Five protons and nine neutrons in the 0g9/2 shell with a delta force: bounds on the lowest I = 1, T = 2 level

Five protons and nine neutrons occupy one j = 9/2 orbit, a finite basis of 20 states, as in the simplest model of ⁹⁴Rh on a ⁸⁰Zr core. In MeV,
H = −2 n₀ − 0.52 n₁ − 0.48 n₂ − 0.22 n₃ − 0.25 n₄ − 0.18 n₅ − 0.15 n₆ − 0.2 n₇ − 0.08 n₈ − 0.36 n₉,
where n_J counts the pairs of angular momentum J = 0, …, 9 (isospin 1 for even J, 0 for odd). The pair energies are those of an attractive contact force whose spin-triplet strength is 0.5 times its singlet strength, scaled and rounded. Bound E, the lowest of the seven levels with total spin I = 1 and isospin T = 2.

Bounds are rounded outwards (lower ones down, upper ones up), and the certificate's collected terms down. Gaps and percentages come from the printed numbers.

⟨H⟩ depends only on the mean n_J ≥ 0, so minimizing it under any conditions that every state obeys bounds E from below. There are 14·13/2 = 91 pairs, so E ≥ 91·(−2) = −182. Written as a sum over pairs, T² fixes Y = n₀ + n₂ + n₄ + n₆ + n₈ at T(T + 1)/2 + 3·14·12/8 = 66. Likewise I² fixes X = 2 n₁ + 6 n₂ + 12 n₃ + 20 n₄ + 30 n₅ + 42 n₆ + 56 n₇ + 72 n₈ + 90 n₉ at I(I + 1) + 14·12·j(j + 1) = 2 + 4158 = 4160. These sum rules give −90.07, at n₀ ≈ 39.47, n₈ = 955/36 and n₉ = 25.

The square of the rank-k multipole operator (k = 2, …, 9) can't be negative. Recoupled into pairs, it is G_k = 14 + 2 Σ R_k(J) n_J ≥ 0, with R_k(J) = −10(−1)^J{9/2 9/2 J; 9/2 9/2 k} (a 6j symbol). The isovector one (k ≥ 1) is G′_k = 42 + 2 (Σ_(J even) − 3 Σ_(J odd)) R_k(J) n_J ≥ 0. The six holes form pairs too. In a channel of w = 2J + 1 (singlet) or 3(2J + 1) (triplet) states, reordering the operators counts h_J = n_J + w(1 − 2·14/20) ≥ 0 of them, so n₀ ≥ 6/5, n₁ ≥ 6/5, n₂ ≥ 6, n₃ ≥ 14/5, n₄ ≥ 54/5, n₅ ≥ 22/5, n₆ ≥ 78/5, n₇ ≥ 6, n₈ ≥ 102/5 and n₉ ≥ 38/5. The SO(5) quasi-spin Casimir gives n₀ = [(14 − v)(12 − v)/4 + t(t + 1) − 6]/10 at seniority v and reduced isospin t. State counting allows (v, t) = (2, 0), (4, 1) and (6, 2), with n₀ = 12/5, 8/5 and 6/5, so n₀ ≤ 12/5.

Of these 28 inequalities the minimum violates 17. Each step imposes the violated one that raises the bound most. Only the closest runners-up are named, and bounds come from the unrounded minima.
1. Imposing n₀ ≤ 12/5 gives E ≥ −35.07, at n₀ = 12/5, n₂ ≈ 40.44, n₈ ≈ 23.16 and n₉ = 25. In its place, G₅ (which was −75) would give −48.16, G₉ (which was −65) would give −55.26 and G′₉ (which was −37) would give −56.87.
2. G₉ = 14 − (92378 n₀ − 75582 n₁ + 50388 n₂ − 27132 n₃ + 11628 n₄ − 3876 n₅ + 969 n₆ − 171 n₇ + 19 n₈ − n₉)/46189 is −34.9 there. Imposing G₉ ≥ 0 gives E ≥ −30.85, at n₀ = 12/5, n₁ ≈ 11.30, n₂ ≈ 25.37, n₈ ≈ 38.23 and n₉ ≈ 13.70. In its place, G′₃ (which was −58) would give −31.44, G′₁ (which was −136) would give −31.51 and G₃ (which was −27) would give −32.61.
3. G′₉ = 42 − (92378 n₀ + 226746 n₁ + 50388 n₂ + 81396 n₃ + 11628 n₄ + 11628 n₅ + 969 n₆ + 513 n₇ + 19 n₈ + 3 n₉)/46189 is −46.0 there. Imposing G′₉ ≥ 0 gives E ≥ −28.36, at n₀ = 12/5, n₁ ≈ 4.28, n₂ ≈ 13.97, n₆ ≈ 45.69, n₈ ≈ 3.94 and n₉ ≈ 20.72. In its place, G′₂ (which was −38) would give −28.97.
4. G′₁ = 42 − (198 n₀ − 570 n₁ + 174 n₂ − 450 n₃ + 118 n₄ − 234 n₅ + 30 n₆ + 78 n₇ − 90 n₈ + 486 n₉)/99 is −74.7 there. Imposing G′₁ ≥ 0 gives E ≥ −25.79, at n₀ = 12/5, n₁ ≈ 3.85, n₂ ≈ 14.27, n₅ ≈ 8.33, n₆ ≈ 29.61, n₈ ≈ 19.71 and n₉ ≈ 12.82. In its place, G′₂ (which was −71) would give −26.73.
5. Imposing n₇ ≥ 6 gives E ≥ −25.52, at n₀ = 12/5, n₁ ≈ 4.02, n₂ ≈ 14.27, n₅ ≈ 4.68, n₆ ≈ 29.61, n₇ = 6, n₈ ≈ 19.71 and n₉ ≈ 10.30. In its place, G₅ (which was −7.7) would give −25.62.
6. G₃ = 14 − (6006 n₀ + 4550 n₁ + 2093 n₂ − 555 n₃ − 2429 n₄ − 2709 n₅ − 1120 n₆ + 1568 n₇ + 2940 n₈ − 1764 n₉)/3003 is −8.0 there. Imposing G₃ ≥ 0 gives E ≥ −24.96, at n₀ = 12/5, n₁ ≈ 4.90, n₂ ≈ 10.48, n₅ ≈ 3.40, n₆ ≈ 37.95, n₇ = 6, n₈ ≈ 15.17 and n₉ ≈ 10.71. In its place, n₃ ≥ 14/5 would give −25.41.
7. Imposing n₅ ≥ 22/5 gives E ≥ −24.83, at n₀ = 12/5, n₁ ≈ 4.21, n₂ ≈ 11.14, n₅ = 22/5, n₆ ≈ 36.52, n₇ = 6, n₈ ≈ 15.95 and n₉ ≈ 10.39. In its place, n₃ ≥ 14/5 would give −24.84.
8. Imposing n₃ ≥ 14/5 gives E ≥ −24.35, at n₀ = 12/5, n₁ ≈ 1.84, n₂ ≈ 12.41, n₃ = 14/5, n₅ = 22/5, n₆ ≈ 33.39, n₇ = 6, n₈ ≈ 17.80 and n₉ ≈ 9.96. In its place, G₅ (which was −1.5) would give −24.71.
9. Imposing n₄ ≥ 54/5 gives E ≥ −24.32, at n₀ = 12/5, n₁ ≈ 1.84, n₂ ≈ 10.18, n₃ = 14/5, n₄ = 54/5, n₅ = 22/5, n₆ ≈ 19.58, n₇ = 6, n₈ ≈ 23.04 and n₉ ≈ 9.96. In its place, G₆ (which was −21) would give −24.32.
Now all 28 hold, and G′₉ and G′₁ are no longer tight. For a certificate, subtract the conditions with rounded multipliers, collect terms, and give all 91 pairs the lowest coefficient:
H ≥ H − 1.319 (12/5 − n₀) − 0.148 G₉ − 0.3249 h₇ − 0.03391 G₃ − 0.3825 h₅ − 0.36 h₃ − 0.002095 h₄ − 0.4009 (Y − 66) − 0.00376 (X − 4160)
≥ 41.0516 − 0.7181 n₀ − 0.7184 n₁ − 0.7184 n₂ − 0.7184 n₃ − 0.7184 n₄ − 0.7184 n₅ − 0.7184 n₆ − 0.7184 n₇ − 0.7184 n₈ − 0.7184 n₉
≥ 41.0516 − 91·0.7184 ≥ −24.33. The unrounded certificate, which isn't printed, proves the stronger −24.32.
Leaving out one group at a time, the linear program falls to −25.79 without seniority, to −25.06 without the hole pairs and to −24.81 without the odd-rank G_k, and can spare the G′_k or the even-rank G_k.

Trial states in this sector bound E from above. One of greatest G₂, with n_J ≈ 1.93, 1.77, 8.18, 3.25, 13.21, 4.92, 18.14, 6.73, 24.55, 8.34, gives E ≤ −22.62. The best I = 1, T = 2 vector in 171 determinants (0.2 s), with n_J ≈ 2.37, 2.07, 7.13, 3.28, 12.85, 5.07, 18.78, 6.68, 24.87, 7.90, gives E ≤ −23.07. The best vector's excess of 1.26 MeV over −24.33 comes from the certificate's terms (multiplier times value in the unrounded state), led by 0.148·3.60 for G₉ (42%), 0.3825·0.670 for h₅ (20%), 0.3249·0.683 for h₇ (18%), 0.36·0.482 for h₃ (14%) and 1.319·0.0295 for (12/5 − n₀) (3%).

For O of the form a†a†a† (T1) or a†a†a (T2), the three-body terms of O†O + OO† ≥ 0 cancel, which leaves 49 matrix conditions on the n_J, of size ≤ 10. Step 9 violates eleven, above all T2 at rank 15/2 and isospin 1/2. That one implies −8 n₀ + 15 n₁ − 65 n₂ + 12 n₃ + 67 n₄ + 26 n₅ − 16 n₆ + 14 n₇ − 11 n₈ + 17 n₉ ≥ 0, where step 9 has −95, and this cut alone gives −24.32. With all 49, a minimum (uncertified) has n_J ≈ 2.40, 2.03, 8.93, 2.94, 12.91, 4.40, 17.75, 6.00, 24.01, 9.63.
conditions | E ≥ | gap | time
sum rules | −90.07 | 3988% | <1 ms
linear program | −24.32 | 74% | 4 ms
+ T1 | −24.32 | 74% | 40 ms
+ T2 | −24.06 | 59% | 0.1 s
Gaps to the upper bound are shares of the 1.68 MeV of binding below −21.39, the mean energy of all T = 2 states. So −24.06 ≤ E ≤ −23.07 MeV, with the lower bound from the T2 row, whose own certificate isn't printed.

Nearby spins have these numbers of levels, two lower bounds and upper bound.
I | levels | linear program | + T1, T2 | E ≤
0 | 1 | −23.80 | −23.50 | −22.41
1 | 7 | −24.32 | −24.06 | −23.07
2 | 9 | −24.57 | −24.33 | −23.54
3 | 13 | −24.28 | −24.02 | −23.16
4 | 14 | −24.52 | −24.27 | −23.49
5 | 17 | −24.22 | −23.94 | −23.17
6 | 15 | −24.44 | −24.17 | −23.47
7 | 16 | −24.12 | −23.83 | −23.15
The lowest T = 2 level lies at or below −23.54. Run on all 18 possible spins, listed or not, the linear program leaves I ≤ 9 for it, the least bound among the rest being −23.33 at I = 10. Adding T1 and T2 leaves 1 ≤ I ≤ 9, the least bound among the rest being −23.50 at I = 0.